Casimir bounds for V₉ as a tube of 3 stacked triangles

All 9 sites are V⁴⁺ (s = 1/2). H = Σ J Sᵢ·Sⱼ over 15 bonds (model values, cm⁻¹):
J = 200 on 1–4, 2–5, 3–6, 4–7, 5–8, 6–9
J = 40 on 1–2, 1–3, 2–3, 4–5, 4–6, 5–6, 7–8, 7–9, 8–9
Bound E₀, the lowest of its 512 energies, by splitting H into solvable pieces.

Bounds are rounded outwards (lower ones down, upper ones up). Gaps, the slack and its shares come from the printed numbers.

If H is a sum of pieces, E₀ is at least the sum of their lowest eigenvalues. S(A) sums the spins on the sites A, so S(A)² = Σ s(s+1) + 2Σ Sᵢ·Sⱼ. Two such spins of sizes a and b, coupled to c (written a ⊗ b → c), have S(A)·S(B) = [c(c+1) − a(a+1) − b(b+1)]/2. Images are under the 12 symmetries generated by (2 3)(5 6)(8 9), (1 2)(4 5)(7 8) and (1 7)(2 8)(3 9).

Minimizing each bond, E₀ ≥ −9×40×(1/2)×(1/2 + 1) − 6×200×(1/2)×(1/2 + 1) = −1170. That would need S₄·S(1,5,6,7) = −4×0.75 = −3, below its minimum −1.5.

A star is a site with some of its neighbours. A linear program shares the couplings among stars:
  20 S₄·S(1,5,6,7) ≥ −20×(1/2)×(2 + 1) = −30; likewise S₅·S(2,4,6,8) and S₆·S(3,4,5,9)
  20 S₁·S(2,3,4) ≥ −20×(1/2)×(3/2 + 1) = −25; likewise S₂·S(1,3,5), S₃·S(1,2,6), S₇·S(4,8,9), S₈·S(5,7,9) and S₉·S(6,7,8)
  160 S₄·S(1,7) ≥ −160×(1/2)×(1 + 1) = −160; likewise S₅·S(2,8) and S₆·S(3,9)
Pairs in several pieces get their full J: 2×20 = 40 on 1–2, 4–5; 160 + 2×20 = 200 on 1–4 (and pairs equivalent by symmetry). So E₀ ≥ −3×30 − 6×25 − 3×160 = −720. No weights do better: ⟨Sᵢ·Sⱼ⟩ = −0.375 on 1–2, 1–3, 2–3, 7–8, 7–9, 8–9; −0.5 on 1–4, 2–5, 3–6, 4–7, 5–8, 6–9; −0.25 on 4–5, 4–6, 5–6 obeys all such inequalities at this energy. But it makes S(1,2,3)² = 2.25 + 2×(−3×0.375) = 0, below its minimum 0.75.

Adding triangles:
  20 S₄·S(1,5,7) ≥ −20×(1/2)×(3/2 + 1) = −25; likewise S₄·S(1,6,7), S₅·S(2,4,8), S₅·S(2,6,8), S₆·S(3,4,9) and S₆·S(3,5,9)
  20 S(1,2,3)² ≥ 20×(1/2)×(3/2) = 15; likewise S(7,8,9)²
  160 S₄·S(1,7) ≥ −160×(1/2)×(1 + 1) = −160; likewise S₅·S(2,8) and S₆·S(3,9)
Pairs in several pieces get their full J: 160 + 2×20 = 200 on 1–4; 2×20 = 40 on 4–5 (and pairs equivalent by symmetry). Subtract the squares' s(s+1) terms, 120×0.75 = 90. So E₀ ≥ −6×25 + 2×15 − 3×160 − 90 = −690. Bicliques such as S(1,5)·S(2,4) gain nothing.

S(A)², S(B)² and S(A)·S(B) commute, so mixed pieces are solvable too, bonded or not:
  (2040/199) S(1…9)² ≥ (2040/199)×(1/2)×(3/2) = 1530/199
  −(2040/199) S₁·S(5…9) + (340/199) S(5…9)² is least at 1/2 ⊗ 3/2 → 2: −(2040/199)×(3/4) + (340/199)×(15/4) = −255/199 [6 images]
  (1120/199) S₄·S(1,5,6,7) + (140/199) S(1,5,6,7)² is least at 1/2 ⊗ 2 → 3/2: (1120/199)×(−3/2) + (140/199)×6 = −840/199 [3 images]
  (33240/199) S₄·S(1,7) − (140/199) S(1,7)² is least at 1/2 ⊗ 1 → 1/2: (33240/199)×(−1) − (140/199)×2 = −33520/199 [3 images]
  −(3680/199) S₄·S(2,3) + (920/199) S(2,3)² is least at 1/2 ⊗ 1 → 3/2: −(3680/199)×(1/2) + (920/199)×2 = 0 [6 images]
Pairs in several pieces get their full J: 4080/199 + 1840/199 + 3×680/199 = 40 on 1–2; 33240/199 + 4080/199 + 1120/199 + 2×680/199 = 200 on 1–4; 4080/199 + 2×680/199 + 280/199 − 2040/199 − 3680/199 = 0 on 1–5; 4080/199 + 280/199 − 280/199 − 2×2040/199 = 0 on 1–7; 4080/199 − 2×2040/199 = 0 on 1–8; 4080/199 + 2×1120/199 + 2×680/199 + 280/199 = 40 on 4–5 (and pairs equivalent by symmetry). Subtract the squares' s(s+1) terms, (40440/199)×(3/4) = 30330/199. So E₀ ≥ 1530/199 − 6×255/199 − 3×840/199 − 3×33520/199 − 30330/199 = −133410/199.

Any state's mean energy bounds E₀ from above. A collinear state with 2, 4, 6, 8 down frustrates 1–3, 4–6, 7–9 and gives −6×50 − 6×10 + 3×10 = −330. In a coupled state Sᵢ acts as gᵢS(A) (projection theorem), with g = 1 at first. Joining A to B adds the energy K times the product S(A)·S(B), where K = Σ J gᵢgⱼ over the bonds between them:
  Align S(1,7) to 1: g = 1/2.
  Align S(2,8) to 1: g = 1/2.
  Align S(3,9) to 1: g = 1/2.
  S(3,9) with S₆, 1 ⊗ 1/2 → 1/2: product (0.75 − 2 − 0.75)/2 = −1, K = 2×200×(1/2) = 200, energy −200; g scales by (2 − 1)/0.75 = 4/3 and −1/3.
  S(3,6,9) with S₄, 1/2 ⊗ 1/2 → 1: product (2 − 0.75 − 0.75)/2 = 0.25, K = 40×(−1/3) = −40/3, energy −10/3; g scales by 1/2 and 1/2.
  S(2,8) with S₅, 1 ⊗ 1/2 → 1/2: product (0.75 − 2 − 0.75)/2 = −1, K = 2×200×(1/2) = 200, energy −200.
  S(1,7) with S(3,4,6,9), 1 ⊗ 1 → 0: product (0 − 2 − 2)/2 = −2, K = 2×40×(1/3)×(1/2) + 2×200×(1/2)×(1/2) = 340/3, energy −680/3.
So E₀ ≤ −2×200 − 10/3 − 680/3 = −630, with S = 1/2 carried by S(2,5,8).

method | certified E₀ | relative gap to −636.42
15 bonds | ≥ −1170.00 | 84%
+ 57 stars | ≥ −720.00 | 13%
+ 3 triangles | ≥ −690.00 | 8.4%
+ 6 bicliques | ≥ −690.00 | 8.4%
19 pieces as above | ≥ −670.41 | 5.3%
SDP, ⟨O†O⟩ ≥ 0 for O linear in the spins (6 moments, <0.1 s) | ≥ −1035.01 | 63%
SDP, O quadratic (48 moments, <0.1 s) | ≥ −644.29 | 1.2%
collinear | ≤ −330.00 | 48%
coupled | ≤ −630.00 | 1.0%
diagonalization (blocks ≤ 48, <0.1 s) | −636.43 to −636.42 | 0

Uncertified ⟨Sᵢ·Sⱼ⟩, averaged over images, in one of the degenerate ground states (coupled state in brackets): −0.142 (−0.111) on 1–2, −0.495 (−0.500) on 1–4, −0.071 (−0.028) on 4–5. The last split's slack, −636.42 + 670.41 = 33.99, divides among its pieces by how far their means in that state (from unrounded correlations) exceed their minima:
piece | mean | minimum | share with images
−(3680/199) S₄·S(2,3) + (920/199) S(2,3)² | 2.61 | 0 | 46%
−(2040/199) S₁·S(5…9) + (340/199) S(5…9)² | 0.56 | −255/199 | 33%
(33240/199) S₄·S(1,7) − (140/199) S(1,7)² | −166.7 | −33520/199 | 15%
(1120/199) S₄·S(1,5,6,7) + (140/199) S(1,5,6,7)² | −3.55 | −840/199 | 6%
(2040/199) S(1…9)² | 1530/199 | 1530/199 | 0%

Diagonalization finds S = 1/2 for the ground state. It puts other total spins, led by 3/2, above −581.92, so at least 54.5 cm⁻¹ higher.